Exactly solvable pieces for the spin-3/2 Heisenberg model on the J₁–J₂ triangular lattice, J = (1, 3/4)

Spins 3/2 sit on the infinite J₁–J₂ triangular lattice. Its 2D cell has one site (A), and A(1,0) is A shifted by (1,0) cells. Each cell's six bonds form two symmetry classes:
class 1, J₁ = 1: A–A(1,0), A–A(0,1), A–A(1,−1) (first neighbours, making a connected net)
class 2, J₂ = 3/4: A–A(1,1), A–A(2,−1), A–A(1,−2) (second neighbours, making separate nets)
H = Σ J Sᵢ·Sⱼ counts each bond once, with ħ = 1. Bound the ground-state energy per site, e.

Decimal bounds are rounded outwards (lower ones down, upper ones up). Gaps and percentages come from the printed numbers.

Let cₖ be the mean of ⟨S·S⟩ over class k. The classes have 3 and 3 bonds per site, so e = 3c₁ + (9/4)c₂. An operator inequality on a small piece, averaged over its symmetry copies, constrains c₁ and c₂ in any state. Minimizing e under such constraints gives a lower bound. A piece's sites are numbered as listed, and a sum of spins shares its letter with its quantum number.

Single bonds allow −15/4 ≤ c₁, c₂ ≤ 9/4, so e ≥ −315/16, with the optimum c = (−15/4, −15/4).

Stars.
(a) On the six-arm star {A, A(1,0), A(−1,0), A(0,1), A(0,−1), A(1,−1), A(−1,1)}, K = S₂+…+S₇ and T = S₁+K give S₁·K = (1/2)T(T+1) − (1/2)K(K+1) − 15/8, with minimum −15 at (K, T) = (9, 15/2) (next −27/2 at (8, 13/2), then −12 at (7, 11/2)). Its six bonds of class 1 give 6c₁ ≥ −15, which the last optimum's −45/2 violates.
(b) On the twelve-arm star {A, A(1,0), A(−1,0), A(0,1), A(0,−1), A(1,1), A(1,−1), A(−1,1), A(−1,−1), A(2,−1), A(−2,1), A(1,−2), A(−1,2)}, K = S₂+…+S₁₃ and T = S₁+K give S₁·K = (1/2)T(T+1) − (1/2)K(K+1) − 15/8, with minimum −57/2 at (K, T) = (18, 33/2) (next −27 at (17, 31/2), then −51/2 at (16, 29/2)). Its six class-1 and six class-2 bonds give 6c₁ + 6c₂ ≥ −57/2, which the last optimum's −45 violates.
By (a) and (b), e = (1/8)(6c₁) + (3/8)(6c₁ + 6c₂) ≥ −15/8 − 171/16 = −201/16, now at c = (−5/2, −9/4).

Simplices.
(c) On the tetrahedron {A, A(1,0), A(0,−1), A(−1,1)}, T = S₁+S₂+S₃+S₄ gives S₁·S₂ + S₁·S₃ + S₁·S₄ + S₂·S₃ + S₂·S₄ + S₃·S₄ = (1/2)T(T+1) − 15/2, with minimum −15/2 at T = 0 (next −13/2 at 1, then −9/2 at 2). Its bonds 1–2, 1–3, 1–4 (class 1) and 2–3, 2–4, 3–4 (class 2) give 3c₁ + 3c₂ ≥ −15/2, which the last optimum's −57/4 violates.
(d) The tetrahedron {A, A(1,0), A(0,1), A(1,1)} has the levels of (c). Its bonds 1–2, 1–3, 2–3, 2–4, 3–4 (class 1) and 1–4 (class 2) give 5c₁ + c₂ ≥ −15/2, which the last optimum's −59/4 violates.
By (c) and (d), e = (11/16)(3c₁ + 3c₂) + (3/16)(5c₁ + c₂) ≥ −165/32 − 45/32 = −105/16, now at c = (−5/4, −5/4).

Complete multipartite pieces.
(e) On the complete multipartite graph of 1 + 2 + 2 + 2 sites {A, A(1,0), A(−1,0), A(0,1), A(0,−1), A(1,−1), A(−1,1)}, K = S₂+S₃, L = S₄+S₅, M = S₆+S₇ and T = S₁+K+L+M give S₁·K + S₁·L + S₁·M + K·L + K·M + L·M = (1/2)T(T+1) − (1/2)M(M+1) − (1/2)L(L+1) − (1/2)K(K+1) − 15/8, with minimum −39/2 at (K, L, M, T) = (3, 3, 3, 1/2) (next −18 at (3, 3, 3, 3/2)). Its twelve class-1 and six class-2 bonds give 12c₁ + 6c₂ ≥ −39/2, which the last optimum's −45/2 violates.
By (c) and (e), e = (1/2)(3c₁ + 3c₂) + (1/8)(12c₁ + 6c₂) ≥ −15/4 − 39/16 = −99/16, now at c = (−3/4, −7/4).

Pieces with weighted inner bonds.
(f) On the 7-site piece {A, A(1,0), A(0,−1), A(−1,1), A(−1,0), A(0,1), A(1,−1)}, K = S₂+S₃+S₄, L = S₅+S₆+S₇, M = K+L and T = S₁+M give S₁·M + S₅·S₆ + S₅·S₇ + S₆·S₇ + S₂·S₃ + S₂·S₄ + S₃·S₄ = (1/2)T(T+1) − (1/2)M(M+1) + (1/2)L(L+1) + (1/2)K(K+1) − 105/8, with minimum −27/2 at (K, L, M, T) = (1/2, 3/2, 2, 1/2) and (3/2, 3/2, 3, 3/2) (next −13 at (1/2, 1/2, 1, 1/2)), up to swapping like groups of sites. Its six class-1 and six class-2 bonds give 6c₁ + 6c₂ ≥ −27/2, which the last optimum's −15 violates.
(g) On the 7-site piece {A, A(1,0), A(−1,0), A(0,1), A(0,−1), A(1,−1), A(−1,1)}, K = S₂+S₃, L = S₄+S₅, M = S₆+S₇, N = K+L+M and T = S₁+N give 2S₁·N + K·L + K·M + L·M = T(T+1) − (1/2)N(N+1) − (1/2)M(M+1) − (1/2)L(L+1) − (1/2)K(K+1) − 15/4, with minimum −24 at (K, L, M, N, T) = (3, 3, 3, 2, 1/2) and (3, 3, 3, 3, 3/2) (next −23 at (3, 3, 3, 4, 5/2)). Its twelve class-1 and six class-2 bonds, counted with their weights, give 18c₁ + 6c₂ ≥ −24, which the last optimum's −24 just meets.
By (f) and (g), e = (5/16)(6c₁ + 6c₂) + (1/16)(18c₁ + 6c₂) ≥ −135/32 − 3/2 = −183/32, now at c = (−7/8, −11/8).

Trial states give upper bounds.
Put A up, reversing with each step along the second axis. Then 2 of 3 and 2 of 3 bonds are antiparallel, so c = (−3/4, −3/4) and e ≤ −63/16 = −3.9375.
On each antiparallel bond, with i up and j down, now apply exp(−2iθ SˣᵢSʸⱼ), and write s = sin θ, u = cos θ. These gates commute, and a partner of spin S shortens a site's mean spin by u^(2S). Summing 2S over a site's partners gives m = 24. With g = uᵐ⁻¹, a gated bond's ⟨S·S⟩ is multiplied by gᵢgⱼ + s(gᵢ + gⱼ), and any other's by u^(2S) for each partner that its ends don't share:
  c₁ = (3/4)u¹² − (3/2)u⁴⁶ − 3su²³
  c₂ = (3/4)u²⁴ − (3/2)u⁴⁶ − 3su²³
At s = 0.05, c ≈ (−0.8230, −0.8340) and e ≤ −4.3455.

Each row keeps the pieces above it, except in the last column. Gaps run from the exact fractions above to the −4.3455 of the gated state, relative to its magnitude.
pieces added | inequalities kept for these pieces (the strongest for each left side) | e ≥ | gap | e ≥ from these and single bonds
single bonds | 4 | −19.6875 | 353% | −19.6875
stars | 7 | −12.5625 | 189% | −12.5625
simplices | 5 | −6.5625 | 51% | −6.5625
complete multipartite pieces | 10 | −6.1875 | 42% | −7.1250
pieces with weighted inner bonds | 513 | −5.7188 | 32% | −5.7188
The last column also rests on:
  4c₂ ≥ −12, from equal weights on the square {A, A(1,1), A(2,−1), A(−1,2)} (opposite corners first)
  for complete multipartite pieces, e = (3/16)(4c₂) + (1/4)(12c₁ + 6c₂) ≥ −9/4 − 39/8 = −57/8
Of the inequalities kept in all rows together, 527 aren't printed above, as no bound in the table needs them.

So −5.7188 ≤ e ≤ −4.3455. The gated state leaves slack 3.5580 in (f) and 4.1820 in (g). Multiplied by 5/16 and 1/16, that is 81% and 19% of the gap of 1.3733. With e ≤ −4.3455, single bonds and the lettered inequalities force −1.242 ≤ c₁ ≤ 0.956; −3.206 ≤ c₂ ≤ −0.276.

Varying J₂ alone also uses:
  51c₁ + 9c₂ ≥ −66, from weights 11 (4–5, 4–6, 5–6) and 3 (1–4, 1–5, 1–6, 2–4, 2–5, 2–6, 3–4, 3–5, 3–6) on the 6-site piece {A(1,1), A(1,−1), A(−1,1), A, A(1,0), A(0,1)}
  33c₁ ≥ −195/4, from weights 4 (1–2, 1–3, 1–4, 1–5, 1–6, 1–7) and 3 (2–3, 4–5, 6–7) on the three-triangle windmill {A, A(1,0), A(0,1), A(−1,0), A(−1,1), A(0,−1), A(1,−1)}
  33c₂ ≥ −195/4, from weights 4 (1–2, 1–3, 1–4, 1–5, 1–6, 1–7) and 3 (2–3, 4–5, 6–7) on the three-triangle windmill {A, A(1,1), A(2,−1), A(−1,−1), A(1,−2), A(−2,1), A(−1,2)}
  66c₁ + 18c₂ ≥ −84, from weights 8 (1–2, 1–3, 1–4, 1–5, 1–6, 1–7) and 3 (2–4, 2–5, 2–6, 2–7, 3–4, 3–5, 3–6, 3–7, 4–6, 4–7, 5–6, 5–7) on the 7-site piece {A, A(1,0), A(−1,0), A(0,1), A(0,−1), A(1,−1), A(−1,1)}
  78c₁ + 18c₂ ≥ −99, from weights 10 (1–2, 1–3, 1–4, 1–5, 1–6, 1–7) and 3 (2–4, 2–5, 2–6, 2–7, 3–4, 3–5, 3–6, 3–7, 4–6, 4–7, 5–6, 5–7) on the 7-site piece {A, A(1,0), A(−1,0), A(0,1), A(0,−1), A(1,−1), A(−1,1)}
The bound is then a broken line:
J₂ | optimal c | e ≥
0 to 3/17 | (−65/44, 137/132) | −195/44 + (137/44)J₂
3/17 to 3/13 | (−11/8, 11/24) | −33/8 + (11/8)J₂
3/13 to 3/11 | (−5/4, −1/12) | −15/4 − (1/4)J₂
3/11 to 1/3 | (−1, −1) | −3 − 3J₂
1/3 to 1 | (−7/8, −11/8) | −21/8 − (33/8)J₂
1 to 2 | (−17/22, −65/44) | −51/22 − (195/44)J₂